BN¹¹⁺ at a bond length of 0.5, 2sσ state: a lower bound for an excited state, by cutting at its nodes

An electron moves around two fixed nuclei on the z axis: A, of charge 7, at z = −0.25, and B, of charge 5, at z = 0.25. Its distances are a from A and b from B. In atomic units, without the constant Coulomb energy between A and B,
  H = −∇²/2 + V, with V = −7/a − 5/b.
Use the prolate spheroidal coordinates λ = 2(a + b) and μ = 2(a − b), and let p = λ² − μ², so that λ ≥ 1, −1 ≤ μ ≤ 1 and V = 8μ/p − 48λ/p. The eigenfunctions with angular momentum 0 about the axis can be taken to be a function of λ times a function of μ. E is the energy of the one with one node in λ and no nodes in μ, named here by its united-atom limit. Numerically, E ≈ −11.8034 (computed). The task is to prove E ≥ −11.82 without a basis set.

On functions of λ and μ, 0.125p(H + 11.82) acts as the sum of
  L = −(λ² − 1)∂²/∂λ² − 2λ∂/∂λ + 1.4775λ² − 6λ and
  M = −(1 − μ²)∂²/∂μ² + 2μ∂/∂μ + μ − 1.4775μ².
Let F be L's eigenvalue with one node, and G be M's with no nodes. If −11.82 is replaced by a higher energy, F + G falls, because p > 0, and it vanishes at E. So the claim is that F + G ≥ 0. Numerically F ≈ 0.7484 and G ≈ −0.7377, so the two lower bounds can afford to lose 0.0107 between them.

To bound an eigenvalue with n nodes, cut the range at any n points. Vanishing there is n conditions, so by the min–max principle the eigenvalue is at least the lowest of the pieces' own lowest eigenvalues, for functions that vanish at the cuts. Nothing is lost if the cuts are at the true nodes. By Barta's inequality, a piece's lowest eigenvalue is at least the infimum of w = Lφ/φ, or Mφ/φ, for any smooth φ that is positive inside it. Take φ to be exp(−S) times a factor that vanishes at the cuts, with separate coefficients in S on each piece. Each round works on one variable, and first tries moving its cuts, if any are free to move. If there are none, or that wins back too little of the loss, it adds a term instead. The terms to try are drawn at random from a short list, with some constants sized from the computed mean of λ on its outermost piece. They are judged by the total over the pieces, since moving the cuts can share out a gain. Optimized values are only computed. The losses come from the printed numbers, as does the final percentage, which is rounded up.

A hydrogen-like 2s orbital with this energy has its radial node at r ≈ 0.206. At that distance from the axis in the midplane, λ = √(1 + 16r²), so first cut at λ = 1.3. With only λ in S, some piece has no bound (computed), so include ln(λ) too.
On 1 ≤ λ ≤ 1.3, with φ = (1.3 − λ) exp(−αλ − β ln(λ)),
  w = −β(λ² − 1)/λ² + 2β + (2α − 6)λ + 1.4775λ² − 2β(λ² − 1)/(λ(1.3 − λ)) − 2α(λ² − 1)/(1.3 − λ) + 2λ/(1.3 − λ) − (β/λ + α)²(λ² − 1).
The best choice is α ≈ 2.07 and β ≈ −0.282, for which inf w ≈ 5.7.
On λ ≥ 1.3, with φ = (λ − 1.3) exp(−αλ − β ln(λ)),
  w = −β(λ² − 1)/λ² + 2β + (2α − 6)λ + 1.4775λ² + 2β(λ² − 1)/(λ(λ − 1.3)) + 2α(λ² − 1)/(λ − 1.3) − 2λ/(λ − 1.3) − (β/λ + α)²(λ² − 1).
The best choice is α ≈ 0.580 and β ≈ 1.70, for which inf w ≈ −2.6.

μ needs no cut.
On −1 ≤ μ ≤ 1, with φ = exp(−αμ),
  w = −α²(1 − μ²) + (1 − 2α)μ − 1.4775μ².
The best choice is α ≈ 0.500, for which inf w ≈ −1.48.

Round 1. The bounds lose 3.3 on F and 0.74 on G, so work on F. The lowest piece is λ ≥ 1.3. A piece's level rises as it shrinks, so adjust the cut numerically, towards equal bounds. Rounded, the new cut is at λ = 1.6017, and inf w on the pieces is 0.7248 and 0.7249.

Round 2. The bounds lose 0.024 on F and 0.74 on G, so work on G. The best S is about 0.5μ, for which w is −1.24, −0.56, −0.25, −0.45 and −1.04 at μ = −0.9, −0.5, 0, 0.4 and 0.8. Try another term in S:
  term | inf w
  μ³ | −1.477
  μ⁴ | −1.020
  1/(2 − μ) | −0.890
  μ² | −0.824
Keep μ², so that S = αμ + βμ².

Round 3. The bounds lose 0.024 on F and 0.086 on G, so work on G. The best S is about 0.5375μ − 0.182μ², for which w is −0.751, −0.811, −0.653, −0.585 and −0.693 at μ = −0.9, −0.5, 0, 0.4 and 0.8. Try another term in S:
  term | inf w
  μ⁴ | −0.8064
  ln(2 + μ) | −0.7711
  ln(2 − μ) | −0.7591
  ln(1 + μ²) | −0.7920
Keep ln(2 − μ), so that S = αμ + βμ² + γ ln(2 − μ).

Round 4. The bounds lose 0.024 on F and 0.021 on G, so work on F. An attempt to move the cut gains little. The piece whose bound is furthest below its own computed level is λ ≥ 1.6017, where the best S is about 1.17426λ − 0.242 ln(λ), for which w is 0.817, 0.784, 0.725, 1.257 and 5.983 at λ = 1.7, 2.2, 3.2, 5.8 and 10.9. Try another term in S:
  term | inf w on each piece
  λ³ | 0.7270, 0.7249
  ln(5 + λ) | 0.7273, 0.7478
  ln(1 + λ) | 0.7276, 0.7668
  1/(1 + λ) | 0.7274, 0.7415
  1/(5 + λ) | 0.7274, 0.7659
On the unbounded piece, λ² or λ³ would send w to −∞, so neither is ever used there, and the last entry in such a row is just the old bound.
Keep ln(1 + λ), which has the highest total, so that S = αλ + β ln(λ) + γ ln(1 + λ).

Round 5. The bounds lose 0.021 on F and 0.021 on G, so work on G. The best S is about 1.1367μ − 0.052μ² + 1.1 ln(2 − μ), for which w is −0.747, −0.751, −0.723, −0.750 and −0.684 at μ = −0.9, −0.5, 0, 0.4 and 0.8. Try another term in S:
  term | inf w
  1/(2 + μ) | −0.7500
  ln(2 + μ) | −0.7484
  1/(2 − μ) | −0.7423
  μ⁶ | −0.7520
Keep 1/(2 − μ), so that S = αμ + βμ² + γ ln(2 − μ) + δ/(2 − μ).

Round 6. The bounds lose 0.021 on F and 0.0046 on G, so work on F. The lowest piece is 1 ≤ λ ≤ 1.6017. A piece's level rises as it shrinks, so adjust the cut numerically, towards equal bounds. Rounded, the new cut is at λ = 1.59935, and inf w on the pieces is 0.7477 and 0.7477.

The bounds are now about 0.7477 and −0.7423, whose sum is safely positive. So it is enough to prove F ≥ 0.745 and G ≥ −0.745. On each piece, try subsets of the terms, and keep the fewest that leave room for rounding. Round their coefficients one at a time, optimizing the rest again. With these rounded coefficients, each piece's inequality is one for a polynomial on an interval, and is proved by Bernstein subdivision:
  1 ≤ λ ≤ 1.59935: φ = (1.59935 − λ) exp(−S) with S = 1.226λ − 0.52 ln(1 + λ) gives w ≥ 0.745
  λ ≥ 1.59935: φ = (λ − 1.59935) exp(−S) with S = 1.2155λ − 0.025 ln(λ) − 0.45 ln(1 + λ) gives w ≥ 0.745
  −1 ≤ μ ≤ 1: φ = exp(−S) with S = 1.848μ + 0.034μ² + 3.2 ln(2 − μ) + 1.4/(2 − μ) gives w ≥ −0.745
Hence F + G ≥ 0, and E ≥ −11.82, which is within 0.15% of the computed E.